# A lower bound from local energies: one Si–C σ bond and one Si–H σ bond of silirane

Silirane (C₂H₆Si, SMILES C1C[SiH2]1, with its heavy atoms numbered from the left). Bond lengths in Å: C1–Si 1.88; Si–H9 1.45. We keep 4 electrons in 4 atom-centred combinations of RHF/cc-pVDZ orbitals, and freeze the other 28. They are 1 = sp(C1→Si), 2 = sp(Si→C1), 3 = sp(Si→H9), 4 = s(H9). Only the Coulomb integrals (pp|qq) and the larger exchange integrals (pq|pq) are kept, and the mean field of the others is included in h. Off-diagonal elements of h that are smaller than 20 millihartree are dropped.

H = Σ h_pq E_pq + ½ Σ (pq|rs) (E_pq E_rs − δ_qr E_ps), where E_pq = a†_p↑ a_q↑ + a†_p↓ a_q↓. It is defined by these rounded integrals, in units of 10 millihartree, with h_pq = h_qp and (pq|rs) = (qp|rs) = (rs|pq). Any others are zero.
h11 = −134, h22 = −124, h33 = −127, h44 = −138, h12 = −24, h13 = −3, h23 = −5, h24 = −2, h34 = −30
(11|11) = 71, (11|22) = 36, (11|33) = 26, (11|44) = 20, (22|22) = 45, (22|33) = 38, (22|44) = 29, (33|33) = 48, (33|44) = 40, (44|44) = 78
(23|23) = 5

Proved bounds are rounded outwards, and the gaps between them come from the printed numbers. Means, estimates and other approximate numbers below are rounded one at a time, so a list of them can miss its exact total in the last digit, and one that shows as zero may just be small. The bounds and gains that are used to compare choices come from unrounded coefficients, so a proof with rounded ones can differ from them. Choices that are combined are tuned again together, so their gains do not simply add.

The aim is to bound the lowest energy E with two up and two down electrons from below, using only a guess at the sizes of the ground state's amplitudes.

## A trial state

For an upper bound use a Gutzwiller state ψ. Start from the determinant with these molecular orbitals, given as unnormalized combinations of orbitals 1 to 4:
two electrons in each of (20, 12, 1, −1) and (0, 1, 15, 20)
Expand it in occupations of the original orbitals, and multiply each term by g_p for every doubly occupied p, with g = (0.65, 1, 1, 0.7).
Let z1 be the number of electrons in orbital 1 minus one, m1 its up electrons minus its down electrons, and so on. Summing exactly over the determinants of ψ gives, after rounding,
⟨z⟩ ≈ (0.23, −0.23, −0.09, 0.10)
⟨z²⟩ ≈ (0.43, 0.44, 0.42, 0.42)
The off-diagonal elements of h contribute −105.145 to its energy and the rest of H −321.499, both rounded up, so E ≤ −426.64.

## One square for each pair of determinants

Choose any positive number u_I for each determinant I. If H connects I and J by the element t, take the vector v = u_J |I⟩ ± u_I |J⟩, with the sign of t. The nonnegative operator |t| v v†/(u_I u_J) has that same element, and has |t| u_J/u_I and |t| u_I/u_J on its diagonal. Subtracting one of these for every such pair leaves a diagonal operator, with the values
e_I = H_II − Σ_J |H_IJ| u_J/u_I, summed over J ≠ I.
So E is at least the lowest of these local energies, which is Barta's inequality. The off-diagonal elements of H are the h_pq, for an electron that moves between p and q, and the exchange integrals (pq|pq), for two opposite spins that change places or a pair that moves. Measure the local energies from −339, the lowest H_II, and write a determinant by what each orbital holds.

Taking every u = 1 gives Gershgorin's bound.

The lowest local energies are those of these determinants, and of any with the same sum:
|↑↓↓↑⟩: 0 − 2·30 − 2·24 − 2·3 − 2·2 = −118
|↑↓↑↓⟩: 5 − 2·30 − 2·24 − 3·5 = −118
|20↑↓⟩: 9 − 2·30 − 2·24 − 5 − 3 − 2 = −109
So E ≥ −339 − 118 = −457. The mean local energy, weighted by u², is about −55.22.
That mean is the energy of u itself when the signs are ignored, so no choice of u can give a bound above it.

## Improving the guess

Raising u for a determinant raises its own local energy and lowers its neighbours'. So u should grow where the local energy is lowest. Take u to be a product of factors g^f, like a Jastrow factor, where each f is a simple function of the occupations. These are the families to try:
- each orbital's charge: z1, z2, z3, z4
- Gutzwiller factors: z1², z2², z3², z4²
- spins across the strong hops: m1 m2, m3 m4
- charges across the strong hops: z1 z2, z3 z4
- both ends of a strong hop charged: z1² z2², z3² z4²
- other pairs of charges: z1 z3, z1 z4, z2 z3, z2 z4
- other coupled spins: m1 m3, m2 m3, m2 m4
A family is promising if it accounts for much of the variation in the local energy. So each round shows the share of its variance, weighted by u², that a least-squares fit gains from the family. But the bound depends only on the lowest local energies, so a family helps only if it tells those determinants from their neighbours. The last column is the lowest local energy with that family added, when all the g are tuned to make it highest (computed, not proved). We take the best by that column, for up to four rounds. After each choice we tune the g with a preference for values near 1, round them, and then adjust them in steps of 0.01 to raise the bound. That preference, as well as the rounding, can leave the bound below the value in the table.

## Round 1

| family | share of the variance | lowest local energy |
| --- | --- | --- |
| each orbital's charge | 5% | −118.0 |
| Gutzwiller factors | 19% | −106.6 |
| spins across the strong hops | 43% | −105.7 |
| charges across the strong hops | 41% | −107.7 |
| both ends of a strong hop charged | 0% | −107.7 |
| other pairs of charges | 74% | −113.1 |
| other coupled spins | 21% | −114.1 |

Take spins across the strong hops. Tuning, rounding and adjusting the g gives
u = 0.92^(m1 m2) · 0.89^(m3 m4)

The lowest local energies are those of these determinants, and of any with the same sum, where the ratios are shown rounded:
|↑↓↓↑⟩: 0 − 60·0.890 − 48·0.920 − 10·0.819 ≈ −105.75
|20↑↓⟩: 9 − 70·0.89000 − 48·1.08696 ≈ −105.47
|2002⟩: 24 − 60·1.1236 − 48·1.0870 − 10·1.0000 ≈ −105.59
So E ≥ −339 − 105.75 = −444.75. The mean local energy, weighted by u², is about −60.26.

## Round 2

| family | share of the variance | lowest local energy |
| --- | --- | --- |
| each orbital's charge | 6% | −98.4 |
| Gutzwiller factors | 7% | −102.6 |
| charges across the strong hops | 39% | −100.4 |
| both ends of a strong hop charged | 0% | −100.4 |
| other pairs of charges | 54% | −100.5 |
| other coupled spins | 1% | −102.7 |

Take each orbital's charge. Tuning, rounding and adjusting the g gives
u = 0.82^(m1 m2) · 0.85^(m3 m4) · 1.09^(z1) · 0.9^(z2) · 0.97^(z3) · 1.05^(z4)

The lowest local energies are those of these determinants, and of any with the same sum, where the ratios are shown rounded:
|2002⟩: 24 − 60·1.0868 − 48·1.0069 − 6·0.8899 − 4·0.8571 ≈ −98.31
|2020⟩: 40 − 60·1.27350 − 48·1.00694 − 10·0.92784 − 5·0.86088 ≈ −98.33
|0202⟩: 54 − 48·1.476965 − 60·1.086835 − 10·1.077778 − 5·1.161605 ≈ −98.69
So E ≥ −339 − 98.7 = −437.7. The mean local energy, weighted by u², is about −65.67.

## Round 3

| family | share of the variance | lowest local energy |
| --- | --- | --- |
| Gutzwiller factors | 6% | −95.7 |
| charges across the strong hops | 48% | −93.3 |
| both ends of a strong hop charged | 1% | −94.3 |
| other pairs of charges | 59% | −92.4 |
| other coupled spins | 2% | −95.2 |

Take other pairs of charges. Tuning, rounding and adjusting the g gives
u = 0.8^(m1 m2) · 0.82^(m3 m4) · 1.17^(z1) · 0.91^(z2) · 0.92^(z3) · 1.03^(z4) · 2^(z1 z3) · 3.58^(z1 z4) · 1.04^(z2 z3) · 1.85^(z2 z4)

The lowest local energies are those of these determinants, and of any with the same sum, where the ratios are shown rounded:
|↑↓↓↑⟩: 0 − 30·0.9180 − 24·1.0286 − 30·0.7324 − 24·0.6222 − 3·0.4171 − 2·0.4014 − 3·0.2579 − 2·0.3133 ≈ −92.59
|↑↓↑↓⟩: 5 − 30·0.9180 − 24·1.0286 − 30·0.7324 − 24·0.6222 − 5·0.6377 − 5·0.6239 − 5·0.4303 ≈ −92.59
|0202⟩: 54 − 48·1.6172 − 60·1.0961 − 10·0.2842 − 5·0.0747 ≈ −92.61
So E ≥ −339 − 92.61 = −431.61. The mean local energy, weighted by u², is about −82.52.

## Round 4

| family | share of the variance | lowest local energy |
| --- | --- | --- |
| Gutzwiller factors | 14% | −91.3 |
| charges across the strong hops | 14% | −91.3 |
| both ends of a strong hop charged | 15% | −90.3 |
| other coupled spins | 14% | −90.3 |

Take other coupled spins. Tuning, rounding and adjusting the g gives
u = 0.81^(m1 m2) · 0.83^(m3 m4) · 1.16^(z1) · 0.91^(z2) · 0.91^(z3) · 1.02^(z4) · 2^(z1 z3) · 1.57^(z1 z4) · 2.49^(z2 z3) · 1.96^(z2 z4) · 1.41^(m1 m3) · 2.09^(m2 m3) · 1.45^(m2 m4)

The lowest local energies are those of these determinants, and of any with the same sum, where the ratios are shown rounded:
|↑↓↓↑⟩: 0 − 30·0.9101 − 24·1.0100 − 30·0.7244 − 24·0.6216 − 3·0.2891 − 3·0.1779 − 2·0.2667 − 2·0.2123 ≈ −90.55
|↑↓↑↓⟩: 5 − 30·0.9510 − 24·1.0555 − 30·0.7570 − 24·0.6496 − 10·0.2760 − 5·0.1081 ≈ −90.46
|2020⟩: 40 − 60·1.34677 − 48·0.96585 − 10·0.30393 − 5·0.06508 ≈ −90.53
So E ≥ −339 − 90.56 = −429.56. The mean local energy, weighted by u², is about −88.03.

## Where the slack is

The bound is about 2.92 below the upper bound. In ψ the squares account for 2.25 of that, and local energies above the lowest for 0.66. Rounding accounts for the remaining 0.01. A perfect u would make all the local energies equal, and give about −427.97 (computed, not proved), which is the lowest energy if every off-diagonal element of H is made negative. The rest of the way to E is the price of ignoring the signs, which can't all be favourable around every loop of moves.

## Result

So −429.56 ≤ E ≤ −426.64 is proved for this Hamiltonian. The window is 2.92 wide (about 29 millihartree). Diagonalizing in floating point gives E ≈ −426.82, which isn't part of the proof.

# The same method for one Si–C σ bond and one Si–H σ bond of silirane with its Si–H9 bond stretched to 2.00 Å

Silirane (C₂H₆Si, SMILES C1C[SiH2]1, with its heavy atoms numbered from the left), with its Si–H9 bond stretched from 1.45 to 2.00 Å. Bond lengths in Å: C1–Si 1.88. We keep 4 electrons in 4 atom-centred combinations of RHF/cc-pVDZ orbitals, and freeze the other 28. They are 1 = sp(C1→Si), 2 = sp(Si→C1), 3 = sp(Si→H9), 4 = s(H9). Only the Coulomb integrals (pp|qq) and the larger exchange integrals (pq|pq) are kept, and the mean field of the others is included in h. Off-diagonal elements of h that are smaller than 20 millihartree are dropped.

H = Σ h_pq E_pq + ½ Σ (pq|rs) (E_pq E_rs − δ_qr E_ps), where E_pq = a†_p↑ a_q↑ + a†_p↓ a_q↓. It is defined by these rounded integrals, in units of 10 millihartree, with h_pq = h_qp and (pq|rs) = (qp|rs) = (rs|pq). Any others are zero.
h11 = −131, h22 = −119, h33 = −124, h44 = −122, h12 = −25, h23 = −6, h34 = −17
(11|11) = 71, (11|22) = 37, (11|33) = 25, (11|44) = 17, (22|22) = 46, (22|33) = 37, (22|44) = 23, (33|33) = 47, (33|44) = 33, (44|44) = 68
(23|23) = 4

The aim is to bound the lowest energy E with two up and two down electrons from below, using only a guess at the sizes of the ground state's amplitudes.

## A trial state

For an upper bound use a Gutzwiller state ψ. Start from the determinant with these molecular orbitals, given as unnormalized combinations of orbitals 1 to 4:
two electrons in each of (20, 13, 1, −1) and (0, 1, 12, 20)
Expand it in occupations of the original orbitals, and multiply each term by g_p for every doubly occupied p, with g = (0.65, 1, 1, 0.5).
Summing exactly over the determinants of ψ gives, after rounding,
⟨z⟩ ≈ (0.17, −0.17, −0.11, 0.11)
⟨z²⟩ ≈ (0.42, 0.42, 0.35, 0.35)
The off-diagonal elements of h contribute −80.879 to its energy and the rest of H −311.823, both rounded up, so E ≤ −392.70.

## One square for each pair of determinants

The off-diagonal elements of H are the h_pq, for an electron that moves between p and q, and the exchange integrals (pq|pq), for two opposite spins that change places or a pair that moves. Measure the local energies from −328, the lowest H_II, and write a determinant by what each orbital holds.

Taking every u = 1 gives Gershgorin's bound.

The lowest local energies are those of these determinants, and of any with the same sum:
|↑↓↓↑⟩: 0 − 2·25 − 2·17 = −84
|↑↓↑↓⟩: 4 − 2·25 − 2·17 − 2·6 − 4 = −96
|20↑↓⟩: 8 − 2·25 − 2·17 − 6 = −82
So E ≥ −328 − 96 = −424. The mean local energy, weighted by u², is about −33.78.

## Improving the guess

Take u to be a product of factors g^f, like a Jastrow factor, where each f is a simple function of the occupations. These are the families to try:
- each orbital's charge: z1, z2, z3, z4
- Gutzwiller factors: z1², z2², z3², z4²
- spins across the strong hops: m1 m2, m3 m4
- charges across the strong hops: z1 z2, z3 z4
- both ends of a strong hop charged: z1² z2², z3² z4²
- other pairs of charges: z1 z3, z1 z4, z2 z3, z2 z4
- other coupled spins: m2 m3
The last column is the lowest local energy with that family added, when all the g are tuned to make it highest (computed, not proved).

## Round 1

| family | share of the variance | lowest local energy |
| --- | --- | --- |
| each orbital's charge | 6% | −96.0 |
| Gutzwiller factors | 25% | −81.3 |
| spins across the strong hops | 39% | −78.5 |
| charges across the strong hops | 36% | −84.6 |
| both ends of a strong hop charged | 1% | −83.5 |
| other pairs of charges | 75% | −88.4 |
| other coupled spins | 4% | −89.8 |

Take spins across the strong hops. Tuning, rounding and adjusting the g gives
u = 0.91^(m1 m2) · 0.78^(m3 m4)

The lowest local energies are those of these determinants, and of any with the same sum, where the ratios are shown rounded:
|↑↓↑↓⟩: 4 − 50·0.9100 − 34·0.7800 − 12·0.7098 − 4·0.5038 ≈ −78.55
|20↑↓⟩: 8 − 50·1.099 − 40·0.780 ≈ −78.15
|2020⟩: 36 − 50·1.09890 − 34·1.28205 − 16·1.00000 ≈ −78.53
So E ≥ −328 − 78.56 = −406.56. The mean local energy, weighted by u², is about −41.12.

## Round 2

| family | share of the variance | lowest local energy |
| --- | --- | --- |
| each orbital's charge | 7% | −74.9 |
| Gutzwiller factors | 7% | −74.9 |
| charges across the strong hops | 36% | −73.8 |
| both ends of a strong hop charged | 0% | −73.8 |
| other pairs of charges | 55% | −74.4 |
| other coupled spins | 0% | −77.0 |

Take charges across the strong hops. Tuning, rounding and adjusting the g gives
u = 0.59^(m1 m2) · 0.54^(m3 m4) · 0.63^(z1 z2) · 0.69^(z3 z4)

The lowest local energies are those of these determinants, and of any with the same sum, where the ratios are shown rounded:
|↑↓↑↓⟩: 4 − 50·0.9365 − 34·0.7826 − 12·0.3186 − 4·0.1015 ≈ −73.66
|20↑↓⟩: 8 − 50·1.0678 − 34·0.7826 − 6·0.3402 ≈ −74.04
|↑↓02⟩: 19 − 50·0.9365 − 34·1.2778 − 6·0.4071 ≈ −73.71
So E ≥ −328 − 74.04 = −402.04. The mean local energy, weighted by u², is about −59.11.

## Round 3

| family | share of the variance | lowest local energy |
| --- | --- | --- |
| each orbital's charge | 31% | −69.0 |
| Gutzwiller factors | 12% | −73.2 |
| both ends of a strong hop charged | 1% | −73.8 |
| other pairs of charges | 14% | −73.2 |
| other coupled spins | 0% | −73.8 |

Take each orbital's charge. Tuning, rounding and adjusting the g gives
u = 0.59^(m1 m2) · 0.56^(m3 m4) · 0.7^(z1 z2) · 0.74^(z3 z4) · 1.11^(z1) · 0.92^(z2) · 0.96^(z3) · 1.03^(z4)

The lowest local energies are those of these determinants, and of any with the same sum, where the ratios are shown rounded:
|↑↓↑↓⟩: 4 − 25·1.0169 − 25·0.6986 − 17·0.8119 − 17·0.7053 − 6·0.3448 − 6·0.3166 − 4·0.1092 ≈ −69.09
|20↑↓⟩: 8 − 50·0.9834 − 17·0.8119 − 17·0.7053 − 6·0.3757 ≈ −69.22
|0202⟩: 52 − 50·1.431 − 34·1.232 − 12·0.541 − 4·0.292 ≈ −69.10
So E ≥ −328 − 69.22 = −397.22. The mean local energy, weighted by u², is about −60.26.

## Round 4

| family | share of the variance | lowest local energy |
| --- | --- | --- |
| Gutzwiller factors | 18% | −67.3 |
| both ends of a strong hop charged | 2% | −68.8 |
| other pairs of charges | 21% | −65.9 |
| other coupled spins | 0% | −68.9 |

Take other pairs of charges. Tuning, rounding and adjusting the g gives
u = 0.59^(m1 m2) · 0.56^(m3 m4) · 0.73^(z1 z2) · 0.78^(z3 z4) · 1.15^(z1) · 0.9^(z2) · 0.92^(z3) · 1.06^(z4) · 1.74^(z1 z3) · 2.16^(z1 z4) · 1.17^(z2 z3) · 1.52^(z2 z4)

The lowest local energies are those of these determinants, and of any with the same sum, where the ratios are shown rounded:
|↑↓↓↑⟩: 0 − 25·1.0327 − 25·0.6325 − 17·0.8272 − 17·0.6231 ≈ −66.29
|20↑↓⟩: 8 − 50·0.9683 − 17·0.7904 − 17·0.6521 − 6·0.2298 ≈ −66.32
|02↑↓⟩: 39 − 50·1.581 − 17·0.866 − 17·0.595 − 6·0.240 ≈ −66.33
So E ≥ −328 − 66.33 = −394.33. The mean local energy, weighted by u², is about −63.90.

## Where the slack is

The bound is about 1.63 below the upper bound. In ψ the squares account for 0.85 of that, and local energies above the lowest for 0.78. A perfect u would make all the local energies equal, and give about −392.95 (computed, not proved), which is the lowest energy if every off-diagonal element of H is made negative. The rest of the way to E is the price of ignoring the signs, which can't all be favourable around every loop of moves.

## Result

So −394.33 ≤ E ≤ −392.70 is proved for this Hamiltonian. The window is 1.63 wide (about 16 millihartree). Diagonalizing in floating point gives E ≈ −392.83, which isn't part of the proof.

# The same method for one Si–C σ bond and one Si–H σ bond of silirane with its Si–H9 bond stretched to 3.60 Å

Silirane (C₂H₆Si, SMILES C1C[SiH2]1, with its heavy atoms numbered from the left), with its Si–H9 bond stretched from 1.45 to 3.60 Å. Bond lengths in Å: C1–Si 1.88. We keep 4 electrons in 4 atom-centred combinations of RHF/cc-pVDZ orbitals, and freeze the other 28. They are 1 = sp(C1→Si), 2 = sp(Si→C1), 3 = sp(Si→H9), 4 = s(H9). Only the Coulomb integrals (pp|qq) and the larger exchange integrals (pq|pq) are kept, and the mean field of the others is included in h. Off-diagonal elements of h that are smaller than 20 millihartree are dropped.

H = Σ h_pq E_pq + ½ Σ (pq|rs) (E_pq E_rs − δ_qr E_ps), where E_pq = a†_p↑ a_q↑ + a†_p↓ a_q↓. It is defined by these rounded integrals, in units of 10 millihartree, with h_pq = h_qp and (pq|rs) = (qp|rs) = (rs|pq). Any others are zero.
h11 = −126, h22 = −111, h33 = −103, h44 = −91, h12 = −25, h23 = −7, h34 = −7
(11|11) = 70, (11|22) = 37, (11|33) = 25, (11|44) = 13, (22|22) = 47, (22|33) = 35, (22|44) = 16, (33|33) = 39, (33|44) = 19, (44|44) = 53
(23|23) = 3

The aim is to bound the lowest energy E with two up and two down electrons from below, using only a guess at the sizes of the ground state's amplitudes.

## A trial state

For an upper bound use a Gutzwiller state ψ. Start from the determinant with these molecular orbitals, given as unnormalized combinations of orbitals 1 to 4:
two electrons in each of (20, 13, 2, −1) and (0, 1, 7, 20)
Expand it in occupations of the original orbitals, and multiply each term by g_p for every doubly occupied p, with g = (0.65, 1, 1, 0.2).
Summing exactly over the determinants of ψ gives, after rounding,
⟨z⟩ ≈ (0.17, −0.18, −0.08, 0.09)
⟨z²⟩ ≈ (0.42, 0.42, 0.20, 0.18)
The off-diagonal elements of h contribute −60.148 to its energy and the rest of H −276.688, both rounded up, so E ≤ −336.83.

## One square for each pair of determinants

The off-diagonal elements of H are the h_pq, for an electron that moves between p and q, and the exchange integrals (pq|pq), for two opposite spins that change places or a pair that moves. Measure the local energies from −289, the lowest H_II, and write a determinant by what each orbital holds.

Taking every u = 1 gives Gershgorin's bound.

The lowest local energies are those of these determinants, and of any with the same sum:
|↑↓↓↑⟩: 0 − 2·25 − 2·7 = −64
|↑↓↑↓⟩: 3 − 2·25 − 4·7 − 3 = −78
|20↑↓⟩: 8 − 2·25 − 3·7 = −63
So E ≥ −289 − 78 = −367. The mean local energy, weighted by u², is about −23.25.

## Improving the guess

Take u to be a product of factors g^f, like a Jastrow factor, where each f is a simple function of the occupations. These are the families to try:
- each orbital's charge: z1, z2, z3, z4
- Gutzwiller factors: z1², z2², z3², z4²
- spins across the strong hops: m1 m2
- charges across the strong hops: z1 z2
- both ends of a strong hop charged: z1² z2²
- other pairs of charges: z1 z3, z2 z3, z2 z4, z3 z4
- other coupled spins: m2 m3, m3 m4
The last column is the lowest local energy with that family added, when all the g are tuned to make it highest (computed, not proved).

## Round 1

| family | share of the variance | lowest local energy |
| --- | --- | --- |
| each orbital's charge | 11% | −78.0 |
| Gutzwiller factors | 34% | −62.2 |
| spins across the strong hops | 24% | −69.7 |
| charges across the strong hops | 20% | −71.5 |
| both ends of a strong hop charged | 2% | −71.5 |
| other pairs of charges | 42% | −65.0 |
| other coupled spins | 28% | −61.8 |

Take other coupled spins. Tuning, rounding and adjusting the g gives
u = 0.95^(m2 m3) · 0.61^(m3 m4)

The lowest local energies are those of these determinants, and of any with the same sum, where the ratios are shown rounded:
|↑↓↓↑⟩: 0 − 50·1.0526 − 14·0.6421 ≈ −61.62
|↑↓↑↓⟩: 3 − 50·0.9500 − 28·0.5795 − 3·0.3721 ≈ −61.84
|↑↓02⟩: 18 − 57·1.000 − 7·1.726 − 7·1.557 ≈ −61.98
So E ≥ −289 − 61.99 = −350.99. The mean local energy, weighted by u², is about −31.74.

## Round 2

| family | share of the variance | lowest local energy |
| --- | --- | --- |
| each orbital's charge | 13% | −59.9 |
| Gutzwiller factors | 27% | −57.1 |
| spins across the strong hops | 13% | −58.3 |
| charges across the strong hops | 2% | −58.7 |
| both ends of a strong hop charged | 10% | −58.7 |
| other pairs of charges | 35% | −59.0 |

Take Gutzwiller factors. Tuning, rounding and adjusting the g gives
u = 0.98^(m2 m3) · 0.37^(m3 m4) · 1.03^(z1²) · 0.91^(z2²) · 1.1^(z3²) · 1.53^(z4²)

The lowest local energies are those of these determinants, and of any with the same sum, where the ratios are shown rounded:
|↑↓↑↓⟩: 3 − 50·0.91855 − 14·0.61026 − 14·0.36296 − 3·0.13690 ≈ −56.96
|20↑↓⟩: 8 − 25·1.08867 − 25·1.04556 − 14·0.62271 − 7·0.44725 ≈ −57.20
|↑↓02⟩: 18 − 50·0.9373 − 7·1.6387 − 7·1.5738 − 7·0.8273 ≈ −57.14
So E ≥ −289 − 57.21 = −346.21. The mean local energy, weighted by u², is about −33.22.

## Round 3

| family | share of the variance | lowest local energy |
| --- | --- | --- |
| each orbital's charge | 13% | −53.6 |
| spins across the strong hops | 0% | −57.1 |
| charges across the strong hops | 32% | −55.3 |
| both ends of a strong hop charged | 1% | −55.0 |
| other pairs of charges | 34% | −55.3 |

Take each orbital's charge. Tuning, rounding and adjusting the g gives
u = 0.96^(m2 m3) · 0.42^(m3 m4) · 0.69^(z1²) · 1.23^(z2²) · 0.97^(z3²) · 1.51^(z4²) · 1.12^(z1) · 0.96^(z2) · 0.9^(z3) · 1.03^(z4)

The lowest local energies are those of these determinants, and of any with the same sum, where the ratios are shown rounded:
|↑↓↓↑⟩: 0 − 25·1.03 − 25·0.76 − 7·0.73 − 7·0.56 ≈ −53.78
|↑↓↑↓⟩: 3 − 25·0.9505 − 25·0.6984 − 7·0.6759 − 7·0.5160 − 7·0.5131 − 7·0.4510 − 3·0.1764 ≈ −53.84
|0202⟩: 49 − 50·1.37465 − 14·1.42039 − 14·0.81851 − 3·0.87891 ≈ −53.71
So E ≥ −289 − 53.85 = −342.85. The mean local energy, weighted by u², is about −33.21.

## Round 4

| family | share of the variance | lowest local energy |
| --- | --- | --- |
| spins across the strong hops | 0% | −53.6 |
| charges across the strong hops | 31% | −50.2 |
| both ends of a strong hop charged | 1% | −50.5 |
| other pairs of charges | 33% | −48.8 |

Take other pairs of charges. Tuning, rounding and adjusting the g gives
u = 0.99^(m2 m3) · 0.36^(m3 m4) · 0.68^(z1²) · 1.19^(z2²) · 0.96^(z3²) · 0.62^(z4²) · 1.09^(z1) · 0.86^(z2) · 0.89^(z3) · 1.19^(z4) · 1.38^(z1 z3) · 1.63^(z2 z3) · 1.29^(z2 z4) · 0.46^(z3 z4)

The lowest local energies are those of these determinants, and of any with the same sum, where the ratios are shown rounded:
|↑↓↓↑⟩: 0 − 25·1.036 − 25·0.645 − 7·0.629 − 7·0.352 ≈ −48.89
|0202⟩: 49 − 50·1.4341 − 14·1.4701 − 14·0.3854 − 3·0.0715 ≈ −48.90
|2200⟩: 80 − 14·5.77214 − 3·16.04003 ≈ −48.93
So E ≥ −289 − 48.94 = −337.94. The mean local energy, weighted by u², is about −47.48.

## Where the slack is

The bound is about 1.11 below the upper bound. In ψ the squares account for 0.66 of that, and local energies above the lowest for 0.45. A perfect u would make all the local energies equal, and give about −337.19 (computed, not proved), which is the lowest energy if every off-diagonal element of H is made negative. The rest of the way to E is the price of ignoring the signs, which can't all be favourable around every loop of moves.

## Result

So −337.94 ≤ E ≤ −336.83 is proved for this Hamiltonian. The window is 1.11 wide (about 11 millihartree). Diagonalizing in floating point gives E ≈ −336.92, which isn't part of the proof.